The scattering length of the potential e^(−r) + 4e^(−8r) in the s wave, bounded by its Born series

In the continuum in three dimensions, H = −∇² + g v(r) (ħ = 1, mass ½), with v(r) = e^(−r) + 4e^(−8r). At zero energy and ℓ = 0 the radial function R approaches 1 − a/r. How tightly do N Born terms confine a at g = −0.84 and g = 8, and what changes with v multiplied by e^(−r)?

Bounds are rounded outwards (lower ones down, upper ones up), as is the limit on the eigenvalues x, but coefficients in formulas go to the nearest. Percentages, except shares of μ, come from the printed numbers.

Expand r R = Σ(−g)ⁿfₙ from the free solution f₀ = r. Later orders are bounded and solve −fₙ₊₁″ = v fₙ with fₙ₊₁(0) = 0. Then a = m₀g − m₁g² + m₂g³ − …, with mₙ = fₙ₊₁(∞).

v f₀ = r e^(−r) + 4r e^(−8r)
f₁ = 129/64 − (2 + r)e^(−r) − (1/64 + r/16)e^(−8r)
m₀ = 129/64 = 2.015625
v f₁ = 129e^(−r)/64 − (2 + r)e^(−2r) + 129e^(−8r)/16 − (513/64 + 65r/16)e^(−9r) − (1/16 + r/4)e^(−16r)
f₂ = 7650877/5971968 − 129e^(−r)/64 + (3/4 + r/4)e^(−2r) − 129e^(−8r)/1024 + (5137/46656 + 65r/1296)e^(−9r) + (3/8192 + r/1024)e^(−16r)
m₁ = 7650877/5971968 ≈ 1.281132
m₂ ≈ 0.8908990, m₃ ≈ 0.6278702, m₄ ≈ 0.4435794, m₅ ≈ 0.3135307, m₆ ≈ 0.2216309

These are moments of a positive measure μ on the eigenvalues x of the Birman–Schwinger kernel K = √v (−∇²)⁻¹ √v, and a = ∫ g dμ/(1 + gx). Here Tr K = 17/16 = 1.0625 and Tr K² = 21841/41472 ≈ 0.52664, which exceeds each x², so 0 < x < 1/1.37. For g > −1.37, Jensen's inequality for dμ shows that (129g/64)/(1 + 0.635600g) is below a for repulsion and above it for attraction. For x dμ it gives a ≤ 129g/64 − 1.28113g²/(1 + 0.695400g). For (1 − 1.37x)dμ, whose mean is (m₁ − 1.37m₂)/(m₀ − 1.37m₁) ≈ 0.232652, it gives a ≥ 0.382339g/(1 + 0.232652g) + 1.63329g/(1 + 100g/137). With m₀m₂ − m₁² ≈ 0.15442, m₀m₃ − m₁m₂ ≈ 0.12419 and m₁m₃ − m₂² ≈ 0.010683, the two-point Gauss rule sharpens the first formula to (129g/64 + 0.339932g²)/(1 + 0.804248g + 0.0691840g²). Decimals are shown rounded, while these formulas, the Born sums and the bounds use unrounded ones. The tables use such rules for N moments, fixing nodes at the ends of the range as needed (Radau, Lobatto), and gaps are relative to a as found by direct integration.

At g = −0.84 the sector has no bound state, since 0.84 < 1.37:
N | Born sum | lower | upper | gap
1 | −1.693 | −4.38 | −1.69 | 69%
2 | −2.597 | −4.03 | −3.63 | 10%
3 | −3.125 | −3.946 | −3.866 | 2.1%
4 | −3.438 | −3.912 | −3.89357 | 0.47%
5 | −3.623 | −3.8955 | −3.894357 | 0.029%
6 | −3.733 | −3.894435 | −3.89438848 | 0.0012%
Direct integration (uncertified) gives −3.89438900, so the four-term sum misses by 12% and the Gauss rule by 0.021%.

At g = 8 the series diverges, its radius being below m₀/m₁ ≈ 1.573:
N | Born sum | lower | upper | gap
1 | 16.13 | 2.35 | 16.2 | 428%
2 | −65.87 | 2.65 | 4.14 | 46%
3 | 390.3 | 2.97 | 3.64 | 21%
4 | −2181 | 3.193 | 3.49 | 9.2%
5 | 12350 | 3.202 | 3.246 | 1.4%
6 | −69840 | 3.2329 | 3.2429 | 0.31%
7 | 395000 | 3.23315 | 3.23419 | 0.032%
Direct integration (uncertified) gives 3.23402, so the upper bound has 86% of the slack at N = 4.

With v multiplied by e^(−r):
v f₀ = r e^(−2r) + 4r e^(−9r)
f₁ = 761/2916 − (1/4 + r/4)e^(−2r) − (8/729 + 4r/81)e^(−9r)
m₀ = 761/2916 ≈ 0.2609739
m₁ ≈ 0.04455837, m₂ ≈ 0.008423892, m₃ ≈ 0.001619938
Now Tr K = 97/324 ≈ 0.29938 and Tr K² = 1011481/25404192 ≈ 0.039816, so 0 < x < 1/5. For g > −5, 0.0560989g/(1 + 0.0638760g) + 0.204875g/(1 + g/5) ≤ a ≤ 761g/2916 − 0.0445584g²/(1 + 0.189053g). At g = −0.84 that is −0.256640 ≤ a ≤ −0.256593, around the integrated −0.25661395, a gap of 0.018% instead of 2.1%. The Gauss rule (761g/2916 + 0.0135346g²)/(1 + 0.222601g + 0.00572793g²) gives a ≤ −0.25661377. Numerically, the largest x is 1/5.177 instead of 1/1.415, and its share of μ 86% instead of 88%.